Extended Bose–Hubbard model on the fishbone chain at filling 1

Each site of the infinite fishbone chain (a backbone of A sites, each with two B sites hanging from it) holds any number of bosons, n = b†b. An A site (1/3 of all) has 2 backbone bonds and 2 side bonds, and a B site has 1 side bond.
H = −Σ_backbone K_ij − Σ_side K_ij + 10 Σ_backbone n_i n_j + 10 Σ_side n_i n_j + Σ u_i, with K_ij = b_i†b_j + h.c. and u = 8n(n − 1).
Bound e, the lowest energy per site at mean density ⟨n⟩ = 1.

Bounds and percentage ranges are rounded outwards (lower ends down, upper ends up). Gaps and other percentages come from the printed numbers.

Anderson's bound writes H as a sum of overlapping cluster Hamiltonians h, each at least its lowest level. A chemical potential handles the density: replacing u by v = u − 15.75n shifts e by −15.75. Each h conserves N = Σ n, so small N can be diagonalized (levels at or near the minimum are rounded down, to certified floors). For the tail of large N, h is bounded by a sum of one-site floors, since ±K_ij ≤ n_i + n_j, and n_i n_j ≥ 0.
A backbone bond has h = −K₁₂ + 10n₁n₂ + ¼(v₁ + v₂). On |1, 1⟩, |2, 0⟩ (symmetrized) it is [17/8, −2; −2, −31/8]. For N = 0…6 the lowest levels are 0, −4.9376, −4.481, −0.104, 8.024, 20.104, 36.175. For whole n the floor is 2n² − 6.9375n ≥ 8n − 27.75 on each end, so h ≥ 8N − 55.5, which is at least 0.5 from N = 7 on.
A side bond, from A to B, has h = −K₁₂ + 10n₁n₂ + ¼v₁ + v₂. On |0, 2⟩, |1, 1⟩, |2, 0⟩ it is [−31/2, −√2, 0; −√2, −155/16, −√2; 0, −√2, −31/8]. For N = 0…5 the lowest levels are 0, −15.8341, −15.8345, −2.544, 7.62, 19.905. For whole n the floor is 2n² − 6.9375n ≥ 8n − 27.75 on A and 8n² − 24.75n ≥ 8n − 33.5 on B, so h ≥ 8N − 61.25, which is at least −13.25 from N = 6 on.
So e ≥ 15.75 + 1/3 × (−4.9376) + 2/3 × (−15.8345) ≥ 3.547.

For the star of bonds around an A site, let h be 0.87u − 15.84n at the centre, plus the mean of 0.13u − 0.45n − K + 10n n_centre over its 2 backbone neighbours, plus the mean of 2u − 32.58n − 2K + 20n n_centre over its 2 side neighbours. For N = 0…9 the lowest levels are 0, −17.509, −32.776, −33.7995, −33.681, −33.724, −33.8, −32.976, −32.126, −30.277, and none is below −28.395 from there to N = 18. For whole n the floor is 6.96n² − 25.8n ≥ 6n − 35.76 on the centre, 0.52n² − 1.245n ≥ 6n − 25.235 on each of 2 tips and 8n² − 25.29n ≥ 6n − 30.58 on each of 2 tips, so h ≥ 6N − 147.39, which is at least −33.39 from N = 19 on. The stars add up to H with u replaced by u − 16.29n, so e ≥ 16.29 + 1/3 × (−33.8) ≥ 5.023.

Trial states bound e from above. The best Gutzwiller product of one-site states that was found has probabilities P(0), P(1), … ≈ 0.986, 0.014, <0.001, … with |⟨b⟩| = 0.12 on A, and <0.001, 0.507, 0.493, <0.001, … with |⟨b⟩| = 0.72 on B. From its unrounded amplitudes, on-site energy 5.2593, neighbours' interaction 0.1413 and hopping −0.1237 give e ≤ 5.277. Products of clusters of 2 and 1 sites, holding 1/2 of the side bonds, give 5.196. Matrix-product states of bond dimension 2, 4, 8 and 12 give 5.090, 5.061, 5.060 and 5.060.

In the table, a cluster's bonds first have equal weights within a class, each with its share of its ends. Then each u, n, K_ij and n_i n_j gets its own weight. The chemical potential is optimized for every entry. Sectors up to the listed N are certified one by one, on symmetric states, which hold the lowest level by Perron–Frobenius. Gaps from the reweighted bounds to 5.060 are relative to T = 0.464, the size of the hopping energy in the matrix-product state.
clusters | sites | N ≤ | states in the largest sector | e ≥ (equal) | e ≥ (reweighted) | gap | seconds
bonds | 2, 2 | 24 | 25 | 3.548 | 4.820 | 52% | 0.3
stars | 5 | 18 | 2200 | 3.888 | 5.023 | 8.0% | 0.9
sections 2 sites long | 6 | 21 | 10010 | 5.043 | 5.043 | 3.7% | 2

At the optimum the 6-site cluster has N = 6. Thus 5.043 ≤ e ≤ 5.060, and the Gutzwiller bound is too high by 46% to 51% of T.

With the hopping scaled by s, using reweighted stars:
s | e ≥ | Gutzwiller e ≤ | its largest |⟨b⟩|
1/4 | 5.310 | 5.331 | 0.71
1/2 | 5.244 | 5.321 | 0.71
3/4 | 5.144 | 5.304 | 0.71
5/4 | 4.886 (limited by the tail) | 5.241 | 0.73
3/2 | 4.737 (limited by the tail) | 5.193 | 0.74
2 | 4.403 | 5.056 | 0.77
As e is concave in s, the true hopping energy at s = 1 is at least (4.737 − 5.06)/0.5 = −0.646 and at most (5.06 − 5.244)/0.5 = −0.368.